Bazley against Temple for (π⁻, μ⁻, ¹⁶O)

With rounded mass ratios and Coulomb forces alone, (π⁻, μ⁻, ¹⁶O) has masses 4/3, 1 and 140 and charges −1, −1 and 8. In the 3D continuum (ħ = 1),
H = 3p₁²/8 + p₂²/2 + p₃²/280 + 1/r₁₂ − 8/r₁₃ − 8/r₂₃.
E is the bottom of the spectrum at zero total momentum.

Final and intermediate bounds are rounded outwards (lower ones down, upper ones up). Gaps come from the printed bounds.

1. Bazley's projection. Dropping p₃²/280 leaves the masses 4/3 and 1 around a fixed centre. Without 1/r₁₂ the ground state is exp(−32r₁₃/3 − 8r₂₃), at −128/3 − 32 = −224/3, and the next level is 24 higher. That alone gives E ≥ −74.667. The bare ground state has ⟨r₁₂⟩ = 3/(64/3) + 3/16 − (3·(32/3)² + 7·(32/3)·8 + 3·8²)/(2·(56/3)³) ≤ 0.2413, so by Cauchy–Schwarz 1/r₁₂ is at least 1/0.2413 times its projector. That lifts this one state and leaves the next level where it is.
E ≥ −224/3 + min(1/0.2413, 24) ≥ −70.523. It also shows that H's second level is at least −50.667.

2. Unscreened exponents. For ψ = exp(−10.6r₁₃ − 7.94r₂₃),
Hψ/ψ = −51998269/700000 + 9/(350r₁₃) − 23/(7000r₂₃) + 1/r₁₂ − (21041/35000)·cos θ, with θ the angle at 3.
1/r₁₃ has mean and standard deviation 10.6, and 1/r₂₃ has 7.94; cos θ has mean 0 and variance 1/3. These are independent. Particle 2's cloud has the potential 1/r − (7.94 + 1/r)e^(−15.88r), and ⟨1/r₁₂²⟩ = ∫k dk/((1 + k²/449.44)(1 + k²/252.1744))².
⟨1/r₁₂⟩ = 10.6·7.94·(10.6² + 3·10.6·7.94 + 7.94²)/18.54³ ≈ 5.651126
⟨1/r₁₂²⟩ = 2·84.164²·175.4036/49.3164² − 8·84.164⁴·ln(10.6/7.94)/49.3164³ ≈ 54.72743, so Var(1/r₁₂) ≈ 22.792
⟨1/(r₁₂r₁₃)⟩ = 10.6²·7.94·26.48/18.54² ≈ 68.72753, so their covariance is about 8.8256
⟨1/(r₁₂r₂₃)⟩ = 7.94²·10.6·29.14/18.54² ≈ 56.65222, so their covariance is about 11.782
⟨cos θ/r₁₂⟩ = 84.164²/18.54³ ≈ 1.1115
H's mean is −51998269/700000 + (9/350)·10.6 − (23/7000)·7.94 + 5.651126, between −68.386 and −68.385, so E ≤ −68.385. Its variance, about ((9/350)·10.6)² + ((23/7000)·7.94)² + (21041/35000)²/3 + 22.792 + (9/175)·8.8256 − (23/3500)·11.782 − (21041/17500)·1.1115, is at most 22.03.
Temple's inequality, mean − variance/(second level − mean), gives E ≥ −68.386 − 22.03/(68.385 − 50.667) ≥ −69.630.

3. Screened exponents. For ψ = exp(−10.3r₁₃ − 7.5r₂₃),
Hψ/ψ = −1917679/28000 − 141/(700r₁₃) − 25/(56r₂₃) + 1/r₁₂ − (309/560)·cos θ.
1/r₁₃ has mean and standard deviation 10.3, and 1/r₂₃ has 7.5.
⟨1/r₁₂⟩ = 10.3·7.5·(10.3² + 3·10.3·7.5 + 7.5²)/17.8³ ≈ 5.398013
⟨1/r₁₂²⟩ = 2·77.25²·162.34/49.84² − 8·77.25⁴·ln(10.3/7.5)/49.84³ ≈ 49.97622, so Var(1/r₁₂) ≈ 20.838
⟨1/(r₁₂r₁₃)⟩ = 10.3²·7.5·25.3/17.8² ≈ 63.53547, so their covariance is about 7.9359
⟨1/(r₁₂r₂₃)⟩ = 7.5²·10.3·28.1/17.8² ≈ 51.38378, so their covariance is about 10.899
⟨cos θ/r₁₂⟩ = 77.25²/17.8³ ≈ 1.0581
H's mean is −1917679/28000 − (141/700)·10.3 − (25/56)·7.5 + 5.398013, between −68.514 and −68.513, so E ≤ −68.513. Its variance, about ((141/700)·10.3)² + ((25/56)·7.5)² + (309/560)²/3 + 20.838 − (141/350)·7.9359 − (25/28)·10.899 − (309/280)·1.0581, is at most 22.36.
Temple's inequality gives E ≥ −68.514 − 22.36/(68.513 − 50.667) ≥ −69.767.

4. Retuned exponents, aimed at Temple's bound. For ψ = exp(−10.5r₁₃ − 7.8r₂₃),
Hψ/ψ = −1013247/14000 − 0.05/r₁₃ − 101/(700r₂₃) + 1/r₁₂ − 0.585·cos θ.
1/r₁₃ has mean and standard deviation 10.5, and 1/r₂₃ has 7.8.
⟨1/r₁₂⟩ = 10.5·7.8·(10.5² + 3·10.5·7.8 + 7.8²)/18.3³ ≈ 5.5699067
⟨1/r₁₂²⟩ = 2·81.9²·171.09/49.41² − 8·81.9⁴·ln(10.5/7.8)/49.41³ ≈ 53.178184, so Var(1/r₁₂) ≈ 22.15432
⟨1/(r₁₂r₁₃)⟩ = 10.5²·7.8·26.1/18.3² ≈ 67.021096, so their covariance is about 8.537076
⟨1/(r₁₂r₂₃)⟩ = 7.8²·10.5·28.8/18.3² ≈ 54.937490, so their covariance is about 11.49222
⟨cos θ/r₁₂⟩ = 81.9²/18.3³ ≈ 1.094497
H's mean is −1013247/14000 − 0.05·10.5 − (101/700)·7.8 + 5.5699067, between −68.456 and −68.455, so E ≤ −68.455. Its variance, about (0.05·10.5)² + ((101/700)·7.8)² + 0.585²/3 + 22.15432 − 0.1·8.537076 − (101/350)·11.49222 − 1.17·1.094497, is at most 18.37.
Temple's inequality gives E ≥ −68.456 − 18.37/(68.455 − 50.667) ≥ −69.489.

Result: −69.489 ≤ E ≤ −68.513. Relative to the trial state's total binding, 68.513, the gaps are 9.0% (no repulsion), 2.9% (Bazley), 1.6% (Temple, unscreened exponents), 1.8% (Temple, screened exponents) and 1.4% (Temple, retuned exponents). A large basis gives −68.569 (uncertified), 0.92 above the lower bound and 0.056 below the upper. By Eckart's inequality, the ground state's weight in exp(−10.3r₁₃ − 7.5r₂₃) is at least (68.513 − 50.667)/(69.489 − 50.667) ≥ 0.948.